The two lowest ¹S levels of He, with the nucleus screened at κ = 0.04

Two electrons move in continuous space around a fixed nucleus of charge 2. In atomic units,
H = p₁²/2 + p₂²/2 − 2exp(−0.04r₁)/r₁ − 2exp(−0.04r₂)/r₂ + 1/r₁₂.
The ¹S sector has L = 0, even parity and symmetry in the positions of 1 and 2. Its continuum starts at E∞, the screened 1s energy of He⁺. Enclose its lowest levels E₁ ≤ E₂, relative to the binding energies Bₖ = E∞ − Eₖ, taking the bound on E₃ from a homotopy.

Bounds and the final ranges are rounded outwards (lower ends down, upper ends up), but Ritz values along the path to the nearest. Gaps, shortfalls and margins come from the printed numbers, unless stated otherwise.

The start. Dropping 1/r₁₂ leaves H(0), two electrons in −2exp(−0.04r)/r. Counting nodes in interval arithmetic gives −1.921184424 ≤ E∞ ≤ −1.921184423. Every other orbital lies above −0.43, and twice that exceeds E∞, so below E∞ one electron stays in 1s. Screening raises a level by between 0 and 0.08:
orbital | Coulomb | screened ≥ | Coulomb + 0.08
1s | −2.000000 | −1.921185 | −1.920000
2s | −0.500000 | −0.424597 | −0.420000
3s | −0.222222 | −0.152083 | −0.142222
4s | −0.125000 | −0.061519 | −0.045000
5s | −0.080000 | −0.024124 | 0
6s | −0.055556 | −0.007825 | 0.024444
Adding E∞, the lowest ¹S levels of H(0) are at least −3.84237 (1s²), −2.34579 (1s2s), −2.07327 (1s3s), −1.98271 (1s4s), −1.94531 (1s5s) and −1.92901 (1s6s).

The homotopy. H(t) = H(0) + t/r₁₂ increases with t, so a lower bound on a level holds for all later t. Each step picks a t at which level j is still under the known bound ρ on level j + 1, and bounds level j by Temple's inequality, Eⱼ ≥ ⟨H⟩ − σ²/(ρ − ⟨H⟩), for a function of 93 terms with variance σ². It starts from H(0)'s level 6, and rounds each bound down:
t | known | ⟨H(t)⟩ | σ² | new
0.25 | E₆ ≥ −1.92901 | −1.929916 | 9.39e-7 | E₅ ≥ −1.93096
0.515 | E₅ ≥ −1.93096 | −1.933054 | 4.17e-6 | E₄ ≥ −1.93505
0.83 | E₄ ≥ −1.93505 | −1.938038 | 1.032e-5 | E₃ ≥ −1.9415
So the index falls from 6 to 3.

The lowest Ritz values along the path, in the homotopy's space of 93 terms, with – for those above E∞:
t | E₁ | E₂ | E₃ | E₄ | E₅
0 | −3.84237 | −2.34578 | −2.07326 | −1.98270 | −1.94530
0.25 | −3.53977 | −2.23747 | −2.02486 | −1.95640 | −1.92992
0.5 | −3.25650 | −2.14317 | −1.98298 | −1.93425 | –
0.75 | −2.99222 | −2.06246 | −1.94783 | – | –
1 | −2.74665 | −1.99492 | – | – | –

Temple and Lehmann. Take the bound on E₃ as ρ = −1.9415. No level lies between E₂ and ρ, so (H − E₂)(H + 1.9415) ≥ 0. Any ψ with ⟨H⟩ < −1.9415 and variance σ² then gives E₂ ≥ ⟨H⟩ − σ²/(−1.9415 − ⟨H⟩). Temple's bound uses the second Rayleigh–Ritz function, and Lehmann's the function that maximizes the right-hand side, among
ψ = P(Ω) exp(−2r₁ − 0.85r₂) + P(Ω − 2) exp(−3r₁ − 3r₂) + (1 ↔ 2),
where each P(n) is any polynomial of degree n in r₁, r₂, r₁₂ (absent for n < 0). The table gives the Ritz upper bound, that function's variance, the two lower bounds, and the gap from Lehmann to Ritz.
Ω | terms | Ritz | σ² | Temple | Lehmann | gap/B₂ | seconds
1 | 4 | −1.929 | 0.202 | – | – | – | 0.02
2 | 11 | −1.989 | 0.0187 | −2.39 | −2.14 | 2.0 | 0.06
3 | 23 | −1.994 | 0.00571 | −2.11 | −2.015 | 0.28 | 0.2
4 | 42 | −1.9948 | 4.39e-4 | −2.0031 | −1.9970 | 0.030 | 0.3
5 | 69 | −1.99491 | 8.19e-5 | −1.9965 | −1.99520 | 0.0039 | 0.8
6 | 106 | −1.994923 | 7.10e-6 | −1.99506 | −1.994970 | 6.4e-4 | 2
7 | 154 | −1.99492406 | 1.76e-6 | −1.994958 | −1.994938 | 1.9e-4 | 4
Up to Ω = 1 the Ritz value exceeds −1.9415, so no lower bound is given. At Ω = 2, by the unrounded values, Lehmann gives up about 4.6e-4 in ⟨H⟩ to cut σ² from 0.0187 to 0.00703. Interval arithmetic certifies −1.994938 ≤ E₂ ≤ −1.99492406, and the upper bound gives the scale B₂ ≈ 0.07374.

A certificate of 9 terms:
ψ = (r₂ − 0.69r₂² − 0.054r₂r₁₂ − 0.011r₂⁴) exp(−2r₁ − 0.85r₂) + (1.8 + 2.5r₂ + 0.42r₁₂ + 4.5r₂r₁₂ − 0.78r₁₂²) exp(−3r₁ − 3r₂) + (1 ↔ 2)
has ⟨H⟩ ≈ −1.9932 and σ² ≈ 0.00232. Subtracting 0.00232/0.0517 gives E₂ ≥ −2.039, which is 0.60 B₂ short of the upper bound. Refitting without each term in turn, with unrounded coefficients, multiplies the shortfall by 3.6, 3.1, 1.4, 1.5, 4.5, 2.5, 1.3, 2.9, 1.6.

Uncertified moments of three trial functions for E₂, where a cusp is the mean logarithmic slope of ψ at contact:
function | Ritz, Ω = 2 | Lehmann, Ω = 2 | Ritz, Ω = 7
⟨r₁⟩ = ⟨r₂⟩ | 2.672 | 2.630 | 3.033
⟨r₁₂⟩ | 4.680 | 4.600 | 5.388
⟨1/r₁₂⟩ | 0.2742 | 0.2744 | 0.2443
cusp in r₁ (Kato's value: −2) | −2.033 | −2.008 | −2.000
cusp in r₁₂ (Kato's value: 0.5) | 0.244 | 0.351 | 0.495

Level 1. The lower bound on E₂, rounded down, now serves as ρ = −1.995, with
ψ = P(Ω) exp(−2r₁ − 2r₂) + P(Ω − 2) exp(−4.4r₁ − 4.4r₂) + (1 ↔ 2).
Ω | terms | Ritz | σ² | Temple | Lehmann | gap/B₁ | seconds
0 | 1 | −2.59 | 1.11 | −4.5 | −4.5 | 2.3 | 0.02
1 | 3 | −2.730 | 0.152 | −2.94 | −2.823 | 0.11 | 0.03
2 | 8 | −2.7459 | 0.0178 | −2.770 | −2.7543 | 0.010 | 0.08
3 | 16 | −2.7465 | 0.00257 | −2.7500 | −2.7482 | 0.0021 | 0.2
5 | 47 | −2.746649 | 7.07e-5 | −2.746744 | −2.746697 | 5.8e-5 | 0.5
7 | 104 | −2.74664976 | 2.30e-6 | −2.7466529 | −2.7466514 | 2.0e-6 | 2
At Ω = 2, by the unrounded values, Lehmann gives up about 9.6e-4 in ⟨H⟩ to cut σ² from 0.0178 to 0.00697. So −2.7466514 ≤ E₁ ≤ −2.74664976, and the upper bound gives the scale B₁ ≈ 0.8255.

A certificate of 8 terms:
ψ = (1 + 0.64r₂² − 0.34r₁r₂ + 0.6r₂r₁₂ − 0.1r₁₂²) exp(−2r₁ − 2r₂) + (0.38r₁₂ + 1.9r₂r₁₂ + 3.2r₁r₂r₁₂) exp(−4.4r₁ − 4.4r₂) + (1 ↔ 2)
has ⟨H⟩ ≈ −2.7418 and σ² ≈ 0.0150. Subtracting 0.0150/0.7468 gives E₁ ≥ −2.762, which is 0.019 B₁ short of the upper bound. Refitted without each term in turn, the shortfall grows by factors of 62, 7.3, 5.5, 8.1, 1.9, 1.6, 1.8, 2.5.

What mattered for E₁. With the space at Ω = 5 restricted in one way at a time, the unrounded bounds lie this far from the unrounded Ritz value at Ω = 7, in units of B₁:
restriction | terms | Ritz above | Lehmann below
full space | 47 | 8.2e-7 | 5.7e-5
without exp(−4.4r₁ − 4.4r₂) | 34 | 4.9e-6 | 3.1e-4
no r₁₂ in P | 18 | 0.030 | 0.36
even powers of r₁₂ in P | 28 | 0.0034 | 0.19
P linear in r₁₂ | 31 | 3.1e-4 | 0.014
P quadratic in r₁₂ | 39 | 9.8e-6 | 7.4e-4

What the starting level buys:
start at t = 0 | steps in t | E₃ ≥ | margin over E₂'s upper bound, in B₂
E₃ ≥ −2.07327 | none | −2.07327 | too low
E₄ ≥ −1.98271 | 0.48 | −1.9897 | 0.071
E₅ ≥ −1.94531 | 0.35, 0.715 | −1.95599 | 0.53
E₆ ≥ −1.92901 | 0.25, 0.515, 0.83 | −1.9415 | 0.72

What follows. One unit of energy is about 27.211 eV, and the approximate values come from the lower ends. The last 2 columns show how far each lower bound falls short of the best upper one, divided by that level's scale.
k | Bₖ | ≈ Bₖ in eV | H(0) | Lehmann
1 | 0.82546533 to 0.82546698 | 22.5 | 1.3 | 2.0e-6
2 | 0.07373963 to 0.07375358 | 2.01 | 4.8 | 1.9e-4
Any third ¹S level is bound by at most 0.021.